Local-energy lower bounds in the S sector of charges −1, −1, +2 with masses 6, 1, 6

Particles 1, 2 and 3 have charges −1, −1, +2 and masses 6, 1, 6, and move in continuous space. With ħ = 1,
H = p₁²/12 + p₂²/2 + p₃²/12 − 2/r₁ − 2/r₂ + 1/r₁₂,
where r₁ and r₂ are measured from particle 3 and p₃ = −p₁ − p₂.
The S sector has L = 0 and even parity. Its continuum starts at E∞ = −6, the 1s energy of the pair (1, 3), whose reduced mass is 3. Bound the bottom E₁ of its spectrum from below without knowing any higher level, with gaps relative to the binding energy B = E∞ − E₁.

Bounds and the final range are rounded outwards (lower ends down, upper ends up). Gaps come from the printed numbers.

Barta's inequality. Take φ = exp(−S), which needn't be normalizable. Writing ψ = φf gives ⟨H⟩ = ∫ |φ|² Σᵢ|∇ᵢf|²/(2mᵢ) + ⟨Hφ/φ⟩, so E₁ is at least the infimum of the local energy Hφ/φ = V + Σᵢ(ΔᵢS − |∇ᵢS|²)/(2mᵢ). The poles of the potential V cancel if S's slope in each distance is exactly that pair's reduced mass times its attraction, here 3 × 2, (6/7) × 2 and −(6/7) × 1. That gives S₀ = 6r₁ + (12/7)r₂ − (6/7)r₁₂ and, with θᵢ the angle at particle i,
Hφ/φ = −57/7 + (6/7) cos θ₁ + (72/49) cos θ₂ − (12/7) cos θ₃.
This is least on a straight line, since a stationary triangle would need all three cosines' coefficients to share a strict sign. With particle 1, 2 or 3 in the middle it is −453/49, −513/49 or −201/49, so E₁ ≥ −513/49. Dropping the repulsion and p₃² gives −14, which is worse. From above, 140 Hylleraas terms give E₁ ≤ −6.48151, which sets the scale B ≈ 0.4815.

Cubic corrections. Take S = S₀ + P/(ℓ² + r₁² + r₂²) with ℓ = 1, where the cubic P leaves those slopes unchanged wherever two particles meet. Hφ/φ is concave in P, so the best P solves a convex problem. Its terms were dropped one at a time, always the one least missed on a sample of triangles. The table admits them in the reverse order, and gives the best bound so far:
term added | E₁ ≥ | gap/B
r₁₂² | −513/49 | 8.3
r₂³ | −513/49 | 8.3
r₁³ | −9.15 | 5.5
r₂(r₁² − r₁₂²) | −7.99 | 3.1
r₁(r₂² − r₁₂²) | −7.87 | 2.9
r₁₂³ | −7.7 | 2.5
[r₁r₂(r₁ + r₂ − r₁₂) + r₁₂(r₁² + r₂²)/2] | −7.352 | 1.8
r₁² | −7.327 | 1.8
r₂² | −7.283 | 1.7
r₁₂(r₁² − r₂²) | −7.283 | 1.7
With all the terms, ℓ = 0.2 gives −7.64, ℓ = 0.5 gives −7.364 and ℓ = 4 gives −8.13.

Certificates. Clearing denominators turns Hφ/φ − E into a polynomial of degree 11, and its Bernstein coefficients are checked to be nonnegative on boxes of size and shape that cover all triangles, however large. With P's coefficients rounded, which can cost a little,
P = 0.85r₁₂² − 1.4r₁³ − 1.5r₂³ proves E₁ ≥ −9.16;
P = 0.87r₁₂² − 1.3r₁³ − 0.64r₂³ − 0.64r₂(r₁² − r₁₂²) proves E₁ ≥ −8.02;
P = 0.24r₁² + 0.93r₁₂² − 2.3r₁³ − 1.4r₂³ − 0.86r₁₂³ − r₁(r₂² − r₁₂²) − 1.3r₂(r₁² − r₁₂²) + 1.4[r₁r₂(r₁ + r₂ − r₁₂) + r₁₂(r₁² + r₂²)/2] proves E₁ ≥ −7.372. On a few triangles, the local energy of S₀ compares as follows with that for the last P, whose three parts use the unrounded slopes:
r₁, r₂, r₁₂ | Hφ/φ for S₀ | S's three slopes | V | terms linear in S | quadratic term | Hφ/φ
0.3, 0.6, 0.3 | −9.24 | 5.80, 1.01, −0.142 | −6.6667 | 7.8804 | −7.1957 | −5.9820
0.3, 0.6, 0.6 | −7.07 | 5.79, 1.11, 0.209 | −8.33 | 8.32 | −6.86 | −6.87
0.3, 0.6, 0.9 | −4.10 | 5.88, 1.33, 0.240 | −8.89 | 8.45 | −6.07 | −6.51
0.6, 0.3, 0.3 | −10.47 | 4.83, 1.64, −0.179 | −6.67 | 8.47 | −6.94 | −5.14
0.6, 0.9, 1.2 | −5.84 | 5.29, 0.970, 0.446 | −4.72 | 3.43 | −5.77 | −7.06
0.9, 1.2, 1.5 | −6.45 | 4.89, 0.890, 0.505 | −3.22 | 2.06 | −5.21 | −6.37
1.2, 1.5, 0.3 | −9.24 | 5.00, 1.00, −0.371 | 0.33 | 0.95 | −5.60 | −4.32
1.5, 0.6, 1.2 | −8.92 | 3.58, 1.97, 0.405 | −3.833 | 4.811 | −5.223 | −4.245

What holds the cubic bound down at ℓ = 1. The dual optimum (uncertified) is a distribution over the triangles where Hφ/φ is least. Each row merges nearby triangles and shows the heaviest:
weight | r₁, r₂, r₁₂
53% | 0.35, 0.97, 1.16
21% | ≈ 0, 0.719, 0.719 (flat)
11% | infinitely large, as 1.00 : 1.00 : ≈ 0 (flat)
7% | 0.217, 0.217, ≈ 0 (flat)
5% | 0.365, ≈ 0, 0.365 (flat)
1% | infinitely large, as 1.00 : ≈ 0 : 1.00 (flat)
2% | all others

Higher degrees. Take S = S₀ + P/(ℓ² + r₁² + r₂²)ⁿ, with P of degree 2n + 1 and ℓ from a coarse scan:
n | coefficients | ℓ | E₁ ≥ | gap/B | seconds
1 | 10 | 1 | −7.283 | 1.7 | 0.5
2 | 40 | 0.5 | −6.5397 | 0.12 | 6
3 | 98 | 0.3 | −6.49127 | 0.020 | 40
So −6.49127 ≤ E₁ ≤ −6.48151. The binding energy lies between 0.48151 and 0.49127.